Weighted clusters for the mixed-spin (1, 1/2) XXZ model on a bond-depleted honeycomb lattice, J = (1, 0.6, 0.6), Δ = 3

Spins 1 (A sites) and 1/2 (B sites) sit on an infinite honeycomb lattice with 1/9 of its bonds removed. Its 2D cell has six sites (A1 to A4, B1, B2), and A4(−1,1) is A4 shifted by (−1,1) cells. Each cell's eight bonds form three symmetry classes:
class 1, J₁ = 1: A1–A4(−1,1), A2–A3(0,−1) (making dimers)
class 2, J₂ = 0.6: A1–B1, A2–B1, A3–B2, A4–B2 (making three-site paths)
class 3, J₃ = 0.6: A1–A3, A2–A4 (making dimers)
H = Σ J (SˣᵢSˣⱼ + SʸᵢSʸⱼ + Δ SᶻᵢSᶻⱼ) counts each bond once, with Δ = 3 and ħ = 1. Bound the ground-state energy per site, e.

Bounds are rounded outwards (lower ones down, upper ones up), and the levels in the term-by-term sum down. Gaps and percentages come from the printed numbers.

Let t₁, t₂, t₃ be the means of ⟨SˣSˣ + SʸSʸ⟩ over each class and z₁, z₂, z₃ those of ⟨SᶻSᶻ⟩ over each class. Then e = (1/3)t₁ + 0.4 t₂ + 0.2 t₃ + z₁ + 1.2 z₂ + 0.6 z₃. One bond splits by its total Sᶻ, with levels −1.5 ± √4.25, −3, −1, 1, 3 in class 1; −0.45 ± √0.3825, 0.9 in class 2; −0.9 ± √1.53, −1.8, −0.6, 0.6, 1.8 in class 3. Term by term, e ≥ −(1/3) × 3.5616 − (2/3) × 1.0685 − (1/3) × 2.137 > −2.6119.

Any state bounds e from above. These repeat a unit along the given cell vectors, perhaps with commuting or disjoint gates on top, so that interval arithmetic can evaluate them on the infinite lattice.
optimized unit | repeated by | e ≤
six unentangled spins | (1,0) (0,1) | −2.2 + 10⁻⁶
six spins with 8 commuting gates exp(−iθSᶻSᶻ), one a bond, in local axes | (1,0) (0,1) | −2.2668
one 10-site and one 8-site cluster | (1,0) (1,−3) | −2.2569
one 10-site and one 8-site cluster joined by three 3-site and three 2-site gates | (1,1) (1,−2) | −2.2673

For Anderson's cluster bound, spread one cell's total couplings, 2 for t₁, 2.4 for t₂, 1.2 for t₃, 6 for z₁, 7.2 for z₂ and 3.6 for z₃, over the matching terms in a cluster, to make an operator W. Averaged over its symmetry copies, ⟨W⟩ = 6e in the ground state, so e ≥ λ/6 for its lowest eigenvalue λ. The weights can be tuned, and other terms added with weights that cancel over equivalent places, since neither changes that average. These are five of 38 clusters tried with tuned weights, each the best trade-off of bound and simplicity in its size range, except IV, picked as a weaker contrast:
I, A1 with its three neighbours and one further site: A1, B1, A3, A4(−1,1), A2
II, A1 with its three neighbours and three further sites: A1, B1, A3, A4(−1,1), B2, A2(0,1), B2(−1,1)
III, A1 with its three neighbours and four further sites: A1, B1, A3, A4(−1,1), A2, A2(−1,1), A2(0,1), B2(−1,1)
IV, a hexagon with two of its four neighbours: A1, A3, B2, A4, A2, B1, A2(0,1), A3(0,−1)
V, a class-1 bond with its four neighbours and four further sites: A1, A4(−1,1), B1, B2(−1,1), A3, A2(−1,1), A2(0,1), A3(−1,0), A2, A3(−1,1)

The table has certified lower bounds on e, with the number of free weights in brackets. The gap is from a row's best bound to the best trial state's energy, relative to that energy's magnitude, 2.2673.
cluster | sites | bonds by class | equal weights | tuned weights | added one- and two-site terms | added three-site terms | gap | seconds
I | 5 | 1+2+1 | −2.3109 | −2.2935 (2) | −2.2738 (5) | −2.2737 (7) | 0.28% | 0.2
II | 7 | 2+3+1 | −2.2875 | −2.2802 (6) | −2.2749 (21) | −2.2748 (69) | 0.33% | 1
III | 8 | 2+3+2 | −2.3010 | −2.2714 (8) | −2.2692 (27) | −2.2691 (85) | 0.079% | 13
IV | 8 | 2+4+2 | −2.2993 | −2.2897 (2) | −2.2702 (9) | −2.2701 (30) | 0.12% | 3
V | 10 | 3+4+2 | −2.2988 | −2.2712 (4) | −2.2691 (11) | not run | 0.079% | 25
On III, tuned weights close 88% of the gap from −2.3010, added one- and two-site terms 6.5% and added three-site terms 0.30%.

Number the sites of III from 1 to 8. Each row's terms share its weight evenly.
for | terms | equal weight | mean in a ground state of that W | tuned weight
t₁ | 1–4 | 1 | −0.230 | 1.57
t₁ | 3–7 | 1 | −0.431 | 0.43
t₂ | 1–2 | 0.8 | −0.095 | 1.19
t₂ | 2–5 | 0.8 | −0.212 | 0.66
t₂ | 4–8 | 0.8 | −0.135 | 0.55
t₃ | 1–3 | 0.6 | −0.141 | 0.82
t₃ | 4–6 | 0.6 | −0.205 | 0.38
z₁ | 1–4 | 3 | −0.958 | 6
z₁ | 3–7 | 3 | −0.952 | 0
z₂ | 1–2 | 2.4 | −0.466 | 7.16
z₂ | 2–5 | 2.4 | −0.484 | 0.01
z₂ | 4–8 | 2.4 | −0.484 | 0.03
z₃ | 1–3 | 1.8 | −0.929 | 3.58
z₃ | 4–6 | 1.8 | −0.967 | 0.02
Equal weights let t₁ be −0.431 on 3–7 but −0.230 on the equivalent 1–4. Tuning gives these two terms the weights 0.43 and 1.6, and both means become −0.244 in a mixture of the tuned W's lowest states. For total Sᶻ = 0, 1, 2, 3, 4, W's lowest levels are −13.6275, −13.6293, −13.6282, −13.5444, −13.4915, and no other sector goes below the least of them. With these rounded weights, interval Cholesky factorization proves W ≥ −13.6293, so e ≥ −2.2716. The table's −2.2714 comes from a separate certificate, with the weights tuned to seven decimals.

That optimum still tells apart operators that the lattice makes equivalent. Added terms equalize the set below, the best of up to four tried, using two of the 19 further free weights.
added terms | mean beforehand | weight
Sᶻ₁Sᶻ₆ | 0.957 | 0.21
Sᶻ₁Sᶻ₇ | 0.949 | −1.64
Sᶻ₃Sᶻ₄ | 0.957 | 1.43
The 14 earlier weights are now 1.76, 0.24, 1.3, 0.59, 0.51, 0.81, 0.39, 7.6, −1.6, 7.14, 0, 0.06, 3.38, 0.22. With this rounding, W ≥ −13.6185, so e ≥ −2.2698, a gain of 0.0018. The table's −2.2692 comes from a separate certificate, with all 27 free weights tuned to seven decimals.

The best lower bound is the table's entry for III with added three-site terms, whose certificate isn't printed. So −2.2691 ≤ e ≤ −2.2673. Quantum Monte Carlo on 864 sites at temperature 1/20 gives an uncertified −2.2693 ± 0.0004, which is 0.0002 below the lower bound, but within its error of it.

Retuning cluster III, without added terms, at other values of Δ gives these bounds, beside some of its uncertified means:
Δ | e ≥ | z₁ | z₂ | z₃
0 | −0.8234 | −0.20 | −0.08 | −0.11
1 | −1.0045 | −0.50 | −0.23 | −0.38
2 | −1.5764 | −0.92 | −0.46 | −0.90
4 | −2.9866 | −0.98 | −0.49 | −0.98
5 | −3.7091 | −0.99 | −0.49 | −0.99
7 | −5.1636 | −0.99 | −0.50 | −0.99
Used as a trial state at another Δ, the original ground state has energy e + ((1/3)z₁ + 0.4 z₂ + 0.2 z₃)(Δ − 3), which can't be below that row's bound. Since e ≤ −2.2673, Δ = 4 gives (1/3)z₁ + 0.4 z₂ + 0.2 z₃ ≥ (−2.9866 + 2.2673)/1 ≥ −0.720 and Δ = 2 gives (1/3)z₁ + 0.4 z₂ + 0.2 z₃ ≤ (−1.5764 + 2.2673)/(−1) ≤ −0.690.